The scattering parameter of the finite-range potential (1 − r²)²/r in four dimensions, ℓ = 0, bounded by its Born series

In the continuum in four dimensions, H = −∇² + g v(r) (ħ = 1, mass ½), with v(r) = (1 − r²)²/r for r < 1 and v = 0 beyond. At zero energy and ℓ = 0 the radial function R approaches 1 − a/r². How tightly do N Born terms confine a at g = −6.9 and g = 200, and what changes with ℓ = 1?

Bounds are rounded outwards (lower ones down, upper ones up), as is the limit on the eigenvalues x, but coefficients in formulas go to the nearest. Percentages, except shares of μ, come from the printed numbers.

Expand R = Σ(−g)ⁿfₙ from the free solution f₀ = 1. Later orders are bounded and solve −fₙ₊₁″ − 3fₙ₊₁′/r = v fₙ with fₙ₊₁′(1) = −2fₙ₊₁(1). Then a = m₀g − m₁g² + m₂g³ − …, with mₙ = fₙ₊₁(1).

v f₀ = 1/r − 2r + r³
f₁ = 4/15 − r/3 + 2r³/15 − r⁵/35
m₀ = 4/105 ≈ 0.03809524
v f₁ = 4/(15r) − 1/3 − 8r/15 + 4r²/5 + 4r³/15 − 22r⁴/35 + 4r⁶/21 − r⁸/35
f₂ = 289/6300 − 4r/45 + r²/24 + 8r³/225 − r⁴/30 − 4r⁵/525 + 11r⁶/840 − r⁸/420 + r¹⁰/4200
m₁ = 53/12600 ≈ 0.004206349
v f₂ = 289/(6300r) − 4/45 − 631r/12600 + 16r²/75 − 223r³/3150 − 88r⁴/525 + 17r⁵/140 + 16r⁶/315 − 13r⁷/210 − 4r⁸/525 + 19r⁹/1050 − r¹¹/350 + r¹³/4200
f₃ = 106187/15765750 − 289r/18900 + r²/90 + 631r³/189000 − 2r⁴/225 + 223r⁵/110250 + 11r⁶/3150 − 17r⁷/8820 − r⁸/1575 + 13r⁹/20790 + r¹⁰/15750 − 19r¹¹/150150 + r¹³/68250 − r¹⁵/1071000
m₂ = 214477/402026625 ≈ 0.0005334895
m₃ ≈ 0.00007002805, m₄ ≈ 9.285714×10⁻⁶, m₅ ≈ 1.235234×10⁻⁶, m₆ ≈ 1.644891×10⁻⁷

These are moments of a positive measure μ on the eigenvalues x of the Birman–Schwinger kernel K = √v (−∇²)⁻¹ √v, and a = ∫ g dμ/(1 + gx). Here Tr K = 4/15 ≈ 0.26667 and Tr K³ = 23369/9459450 ≈ 0.0024704, which exceeds each x³, so 0 < x < 1/7.3. For g > −7.3, Jensen's inequality for dμ shows that (4g/105)/(1 + 53g/480) is below a for repulsion and above it for attraction. For x dμ it gives a ≤ 4g/105 − (53g²/12600)/(1 + 0.126830g). For (1 − 7.3x)dμ, whose mean is (m₁ − 7.3m₂)/(m₀ − 7.3m₁) ≈ 0.0422087, it gives a ≥ 0.0106795g/(1 + 0.0422087g) + 0.0274157g/(1 + 10g/73). With m₀m₂ − m₁² ≈ 2.6300×10⁻⁶, m₀m₃ − m₁m₂ ≈ 4.2369×10⁻⁷ and m₁m₃ − m₂² ≈ 9.9513×10⁻⁹, the two-point Gauss rule sharpens the first formula to (4g/105 + 0.00193069g²)/(1 + 0.161097g + 0.00378372g²). Decimals are shown rounded, while these formulas, the Born sums and the bounds use unrounded ones. The tables use such rules for N moments, fixing nodes at the ends of the range as needed (Radau, Lobatto), and gaps are relative to a as found by direct integration.

At g = −6.9 the sector has no bound state, since 6.9 < 7.3:
N | Born sum | lower | upper | gap
1 | −0.2629 | −4.80 | −0.26 | 175%
2 | −0.4631 | −3.92 | −1.10 | 109%
3 | −0.6384 | −3.56 | −1.86 | 66%
4 | −0.7971 | −3.42 | −2.49 | 36%
5 | −0.9423 | −3.10 | −2.579 | 20%
6 | −1.076 | −2.75 | −2.59261 | 6.1%
7 | −1.198 | −2.605 | −2.593284 | 0.45%
Direct integration (uncertified) gives −2.593336, so the four-term sum misses by 69% and the Gauss rule by 4.0%.

At g = 200 the series diverges, its radius being below m₀/m₁ ≈ 9.057:
N | Born sum | lower | upper | gap
1 | 7.619 | 0.268 | 7.62 | 1410%
2 | −160.6 | 0.330 | 1.70 | 262%
3 | 4107 | 0.419 | 1.238 | 157%
4 | −107900 | 0.459 | 0.907 | 86%
5 | 2863000 | 0.469 | 0.629 | 31%
6 | −7.619×10⁷ | 0.507 | 0.613 | 20%
7 | 2.029×10⁹ | 0.508 | 0.539 | 5.9%
Direct integration (uncertified) gives 0.523, so the upper bound has 86% of the slack at N = 4. The hard sphere's a ≤ 1 beats the upper bound up to N = 3.

With ℓ = 1, R approaches r − a/r³, R/r = Σ(−g)ⁿfₙ, f₀ = 1 and −fₙ₊₁″ − 5fₙ₊₁′/r = v fₙ with fₙ₊₁′(1) = −4fₙ₊₁(1):
v f₀ = 1/r − 2r + r³
f₁ = 2/15 − r/5 + 2r³/21 − r⁵/45
m₀ = 2/315 ≈ 0.006349206
v f₁ = 2/(15r) − 1/5 − 4r/15 + 52r²/105 + 2r³/15 − 26r⁴/63 + 44r⁶/315 − r⁸/45
f₂ = 391/37800 − 2r/75 + r²/60 + 4r³/315 − 13r⁴/840 − 2r⁵/675 + 13r⁶/1890 − 11r⁸/7560 + r¹⁰/6300
m₁ = 1/5400 ≈ 0.0001851852
v f₂ = 391/(37800r) − 2/75 − 19r/4725 + 104r²/1575 − 727r³/18900 − 52r⁴/945 + 103r⁵/1890 + 88r⁶/4725 − 29r⁷/945 − 2r⁸/675 + 47r⁹/4725 − 67r¹¹/37800 + r¹³/6300
f₃ = 266023/425675250 − 391r/189000 + r²/450 + 19r³/99225 − 13r⁴/6300 + 727r⁵/850500 + 13r⁶/14175 − 103r⁷/145530 − 11r⁸/56700 + 29r⁹/110565 + r¹⁰/47250 − 47r¹¹/779625 + 67r¹³/8353800 − r¹⁵/1795500
m₂ ≈ 7.143275×10⁻⁶
m₃ ≈ 3.024578×10⁻⁷
Now Tr K = 2/15 ≈ 0.13333 and Tr K² = 11/3780 ≈ 0.0029101, so 0 < x < 1/18.5. For g > −18.5, 0.00440008g/(1 + 0.0181422g) + 0.00194913g/(1 + 2g/37) ≤ a ≤ 2g/315 − (g²/5400)/(1 + 0.0385737g). At g = −6.9 that is −0.05616 ≤ a ≤ −0.05582, around the integrated −0.0559594, a gap of 0.61% instead of 66%. The Gauss rule (2g/315 + 0.000157826g²)/(1 + 0.0540242g + 0.000450640g²) gives a ≤ −0.0559520. Numerically, the largest x is 1/22.06 instead of 1/7.506, and its share of μ 48% instead of 77%.